Barta's bound for the Heisenberg model on a 12-site fragment of the square lattice

For 12 spins 1/2, H = Σ Sᵢ·Sⱼ over 14 bonds: 1–2, 1–3, 2–4, 3–4, 4–5, 4–6, 5–7, 6–7, 6–9, 7–8, 7–10, 9–10, 9–11, 11–12. Bound the lowest energy E with total Sᶻ = 1, and the step from E to the lowest energy with Sᶻ = 2.

Bounds are rounded outwards (lower ones down, upper ones up) unless marked “about”. Errors and the step's range come from the printed bounds.

Rotating the sublattice {1,4,7,9,12} by π about z (Marshall) makes every exchange element −1/2, so E ≥ min Hψ/ψ for any ψ > 0 on the 792 configurations with 5 spins down. By Lieb–Mattis the ground state has spin (7 − 5)/2 = 1, so E is its energy. If a counts antiparallel bonds, ψ = 1 has Hψ/ψ = 3.5 − a. As a is at most 14 and averages 14×2×5×7/(12×11) = 245/33, −10.5 ≤ E ≤ −3.924.

Take ψ = tᵃ with t = 1.32. Exchanging an antiparallel bond's spins adds −½t^(the change in a) to the diagonal energy. The worst configuration at each a:
a | configurations | down spins of the worst | Hψ/ψ
14 | 1 | {1,4,7,9,12} | −3.5 − ½(t⁻¹ + 2t⁻² + 3t⁻³ + 6t⁻⁴ + 2t⁻⁵) ≥ −6.343
13 | 1 | {1,4,7,9,11} | −3 − ½(t + t⁻¹ + 3t⁻² + t⁻³ + 5t⁻⁴ + 2t⁻⁵) ≥ −6.191
12 | 5 | {1,4,7,10,11} | −2.5 − ½(t + 4t⁻¹ + 3t⁻² + t⁻³ + 3t⁻⁴) ≥ −6.248
11 | 24 | {1,4,6,7,11} | −2 − ½(t² + 1 + 3t⁻¹ + 6t⁻²) ≥ −6.230
10 | 58 | {1,4,6,7,12} | −1.5 − ½(t⁴ + t + 1 + t⁻¹ + 6t⁻²) ≥ −6.279
9 | 111 | {1,5,6,7,11} | −1 − ½(2t² + 2t + 3 + 2t⁻¹) ≥ −6.320
8 | 173 | {1,5,7,10,11} | −0.5 − ½(t⁴ + t³ + 2t + 2 + 2t⁻¹) ≥ −6.246
7 | 185 | {1,5,7,10,12} | −½(t⁴ + 2t³ + 2t + 2) ≥ −6.138
6 | 140 | {2,4,6,9,11} | 0.5 − ½(t⁵ + t³ + 3t² + t) ≥ −5.928
5 | 64 | {1,2,9,10,11} | 1 − ½(3t⁴ + t² + t) ≥ −5.086
4 | 22 | {5,7,8,10,12} | 1.5 − ½(t⁵ + t⁴ + t³ + t) ≥ −3.832
3 | 7 | {6…10} | 2 − ½(t⁵ + t⁴ + t³) ≥ −2.672
2 | 1 | {1…5} | 2.5 − ½(t⁵ + t⁴) ≥ −1.022
So E ≥ −6.343. Raising t worsens the row a = 9, and lowering it a = 14. Numerically, those values of a hold 14% and 20% of the true state's weight.

For comparison, H is the sum of the stars of 1, 2, 3 and 4 bonds around {1,4,7,9,12}, with the minima −(1 + 2)/4, −(2 + 2)/4, −(3 + 2)/4 and −(4 + 2)/4, so E ≥ −0.75 − 1 − 1.25 − 2×1.5 = −6.

The eigenvector certifies −5.62904 ≤ E ≤ −5.62903. Barta's and Rayleigh's bounds, each optimized, with parameters counted after symmetry and errors relative to that upper end:
  tᵃ (1 parameter): −6.328 (12%) and −5.187 (7.9%)
  a factor per bond and site (22 parameters, 0.1 s): −5.911 (5.0%) and −5.460 (3.0%)
  + pairs at distance 2 (38 parameters, 0.3 s): −5.802 (3.1%) and −5.594 (0.62%)
  + all pairs (55 parameters, 0.5 s): −5.745 (2.1%) and −5.618 (0.20%)
Rayleigh's best t is about 1.518, and at its unrounded value Barta's bound is about −9.5.

With 4 spins down, such functions give [−5.038, −4.922]. So by them alone the step lies between −5.038 + 5.618 = 0.58 and −4.922 + 5.745 = 0.823. That sector's eigenvector certifies [−4.93402, −4.93401], and the two eigenvectors narrow the difference to [0.69501, 0.69503].